Choosing moments to bound the energy of a C₁₂H₁₂ non-Kekulé diradical with one square in the Pariser–Parr–Pople model

The molecule is C₁₂H₁₂, with the SMILES [CH2]C(=C)C1=CC(C([CH2])=CC=C)=C1. Its 12 carbons, numbered in that order, have one π orbital each, and the 12 bonds are 1–2–3, 4–5–6–7–8, 9–10–11, 2–4, 4–12, 6–12 and 7–9. The Hamiltonian is H = −t Σ hᵢⱼ + U Σ nᵢ↑nᵢ↓ + Σ Vᵢⱼ(nᵢ − 1)(nⱼ − 1), where hᵢⱼ = Σσ (c†ᵢσ cⱼσ + h.c.) hops along a bond. Here t = 2.4 eV and U = 11.26 eV. The geometry is idealized as flat, with bonds of 1.4 Å, regular rings, radial bonds from the rings and 120° angles in the chains; 1–2–4–5, 5–6–7–9, 6–7–9–10 and 7–9–10–11 are trans. The last sum has each pair of atoms once. At r Å apart, Vᵢⱼ is Ohno's form U/√(1 + (Ur/14.4)²) rounded to 0.01 eV, which at the shortest distances gives 7.59 eV at 1.40 Å, 6.11 eV at 1.98 Å and 5.25 eV at 2.425 Å.

E₀ is the lowest energy of this finite lattice model with 12 π electrons. Which of 10 families of constraints raise a lower bound on it most?

Bounds are rounded outwards (lower ones down, upper ones up), and in the table of candidates, shares between 1.5% and 2% are rounded down. Unless stated otherwise, gaps and percentages come from the printed numbers.

The Hückel levels are ±5.689, ±4.414, ±3.394, ±2.400 and 0 (four times) eV, so 12 free electrons leave an open shell, with four in the four orbitals at 0 eV, at a total of −31.79 eV. With the interaction, the best determinant found, with Sᶻ = 1, gives E₀ ≤ −21.941 eV, and a Lanczos vector of spin 1 over 853,776 determinants gives E₀ ≤ −22.938 eV. Their difference, 0.997 eV, serves as the correlation energy.

A ground state makes the matrix ⟨A†B⟩ positive semidefinite for A, B in any list of operators, and has ⟨A†(Σnᵢ − 12)⟩ = 0, so the least ⟨H⟩ under these conditions is a lower bound. The first list has 1, cᵢσ, nᵢ, nᵢ↑nᵢ↓, cᵢ↑cᵢ↓, the spins Sᵢ and their adjoints. Averaging over spin rotations and particle–hole conjugation leaves 311 unknown moments, and the bound is −31.793 eV, which up to rounding is no better than dropping the interaction. No state has the optimal moments found. They make atom 2 empty, single and double with probabilities p₀ = 0.000, p₁ = 1.000 and p₂ = 0.000, for which Cauchy–Schwarz limits √(⟨h₁₂⟩² + ⟨h₂₃⟩² + ⟨h₂₄⟩²) to √(8p₁)(√p₀ + √p₂) = 0.00, yet they have √(1.259² + 1.259² + 0.852²) = 1.97.

At atom 2 the equations of motion are
  [c₂↑, H] = −2.4c₁↑ − 2.4c₃↑ − 2.4c₄↑ + 11.26n₂↓c₂↑ + φc₂↑,
  [n₂↓c₂↑, H] = 11.26n₂↓c₂↑ + φn₂↓c₂↑ − 2.4(n₂↓c₁↑ − S⁻₂c₁↓ + c†₁↓c₂↑c₂↓) − 2.4(n₂↓c₃↑ − S⁻₂c₃↓ + c†₃↓c₂↑c₂↓) − 2.4(n₂↓c₄↑ − S⁻₂c₄↓ + c†₄↓c₂↑c₂↓),
where φ = 7.59(n₁ − 1) + 7.59(n₃ − 1) + 7.59(n₄ − 1) + 4.99(n₅ − 1) + … is the potential of the other atoms.
They suggest some of these 10 candidates, each taken together with adjoints, spin-rotated images and i ↔ j:
- Hubbard operators: nᵢ↓cᵢ↑ on the 12 atoms
- bond hops: c†ᵢσ cⱼσ′ on the 12 bonds
- spin-dressed electrons: Sᶻᵢcⱼ↑ + S⁻ᵢcⱼ↓ on the 12 bonds
- charge-dressed electrons: nᵢcⱼ↑ on the 12 bonds
- spin twists: Sᵢ×Sⱼ on the 12 bonds
- spin-dressed Hubbard operators: Sᶻᵢ(nⱼ↓ − ½)cⱼ↑ + S⁻ᵢ(nⱼ↑ − ½)cⱼ↓ on the 12 bonds
- distant spin dressings: Sᶻᵢcₖ↑ + S⁻ᵢcₖ↓ on the 14 pairs i, k two bonds apart
- distant charge dressings: nᵢcₖ↑ on the 14 pairs i, k two bonds apart
- two-site density matrices: ρ ⪰ 0 on the 12 bonds
- three-site density matrices: ρ ⪰ 0 on the 16 connected triples

Each round tries every candidate left. The table gives the share of the remaining gap that it closes, and the best is kept. A row ends when its family is kept. We stop after six rounds. Figures for sets whose bounds aren't printed use unrounded values.

candidate | round 1 | round 2 | round 3 | round 4 | round 5 | round 6
Hubbard operators | 46% | 17% | 14% | 7% | 19%
bond hops | 68%
spin-dressed electrons | 0% | 36%
charge-dressed electrons | 39% | 8% | 25% | 14%
spin twists | 0% | 0% | <0.1% | 0.2% | 0.1% | 0.1%
spin-dressed Hubbard operators | 0% | 0% | 0% | 8% | 5% | 5%
distant spin dressings | 0% | 3% | 1% | 1.6% | 7% | 12%
distant charge dressings | 0% | 0.1% | 1.9% | 6% | 4% | 19%
two-site density matrices | 22% | 1% | 20% | 0% | 0% | 0%
three-site density matrices | 49% | 27% | 55%

round | added | moments | largest block | seconds for the kept set | E₀ ≥ | gap/correlation energy
1 | bond hops | 677 | 25 | 1.1 | −25.790 | 286%
2 | spin-dressed electrons | 909 | 36 | 1.4 | −24.758 | 183%
3 | three-site density matrices | 1369 | 36 | 5.1 | −23.764 | 83%
4 | charge-dressed electrons | 1757 | 60 | 7.9 | −23.646 | 71%
5 | Hubbard operators | 1990 | 72 | 15 | −23.510 | 57%
6 | distant charge dressings | 2848 | 100 | 23 | −23.401 | 46%

The spin-dressed electrons work together with the bond hops: they raise the bound by under 0.001 eV in round 1, but by 1.032 eV in round 2. Once the bond hops are in, the gain from three-site density matrices falls from 4.345 eV to 0.780 eV. Leaving one family out of the final set multiplies its gap by 1.81 (bond hops), 2.2 (spin-dressed electrons), 1.56 (three-site density matrices), 1.27 (charge-dressed electrons), 1.48 (Hubbard operators) and 1.24 (distant charge dressings).

Here are some uncertified moments of the optima found, beside the trial state's. Some spin correlations are left out.

moment | round 1 | round 2 | round 6 | trial state
⟨n₁↑n₁↓⟩ | 0.091 | 0.101 | 0.102 | 0.103
⟨n₂↑n₂↓⟩ | 0.170 | 0.209 | 0.200 | 0.201
⟨n₃↑n₃↓⟩ | 0.091 | 0.101 | 0.102 | 0.103
⟨n₄↑n₄↓⟩ | 0.113 | 0.155 | 0.165 | 0.162
⟨n₅↑n₅↓⟩ | 0.076 | 0.116 | 0.128 | 0.123
⟨h₁₂⟩ | 1.213 | 1.199 | 1.176 | 1.198
⟨h₂₃⟩ | 1.213 | 1.199 | 1.176 | 1.198
⟨h₂₄⟩ | 0.877 | 0.861 | 0.841 | 0.779
⟨h₄₅⟩ | 0.986 | 0.963 | 0.915 | 0.911
⟨h₄,₁₂⟩ | 0.986 | 0.965 | 0.920 | 0.919
⟨S₁·S₂⟩ | – | −0.224 | −0.241 | −0.247
⟨S₂·S₃⟩ | – | −0.224 | −0.241 | −0.247
⟨S₂·S₄⟩ | – | −0.104 | −0.126 | −0.110
⟨S₄·S₅⟩ | – | −0.144 | −0.265 | −0.255

The mean occupations per one-electron orbital, each rounded on its own, are:

level | round 1 | round 2 | round 6 | trial state
−5.689 | 1.997 | 1.991 | 1.972 | 1.968
−4.414 | 1.991 | 1.976 | 1.960 | 1.954
−3.394 | 1.988 | 1.968 | 1.935 | 1.926
−2.400 | 1.984 | 1.956 | 1.895 | 1.883
0.000 | 1.000 | 1.000 | 1.000 | 1.000
2.400 | 0.016 | 0.044 | 0.105 | 0.117
3.394 | 0.012 | 0.032 | 0.065 | 0.074
4.414 | 0.009 | 0.024 | 0.040 | 0.046
5.689 | 0.003 | 0.009 | 0.028 | 0.032

With the multipliers checked in interval arithmetic, the families kept give −23.401 ≤ E₀ ≤ −22.938 eV. For the plain Hubbard model on the same graph, in units of t, here is the bracket with the first list and Hubbard operators, and the share of it that one more family closes.

model | Hubbard, U = 1t | Hubbard, U = 2t | Hubbard, U = 4t
E₀ ≤ | −10.928 | −9.033 | −6.364
E₀ ≥ | −11.413 | −9.893 | −7.625
bond hops | 1% | 5% | 8%
spin-dressed electrons | 70% | 66% | 61%
charge-dressed electrons | 9% | 12% | 16%
spin twists | 0% | 0% | 0%
spin-dressed Hubbard operators | 10% | 15% | 24%
distant spin dressings | 64% | 56% | 43%
distant charge dressings | 22% | 15% | 8%
two-site density matrices | 0% | 0% | 0%
three-site density matrices | 38% | 38% | 39%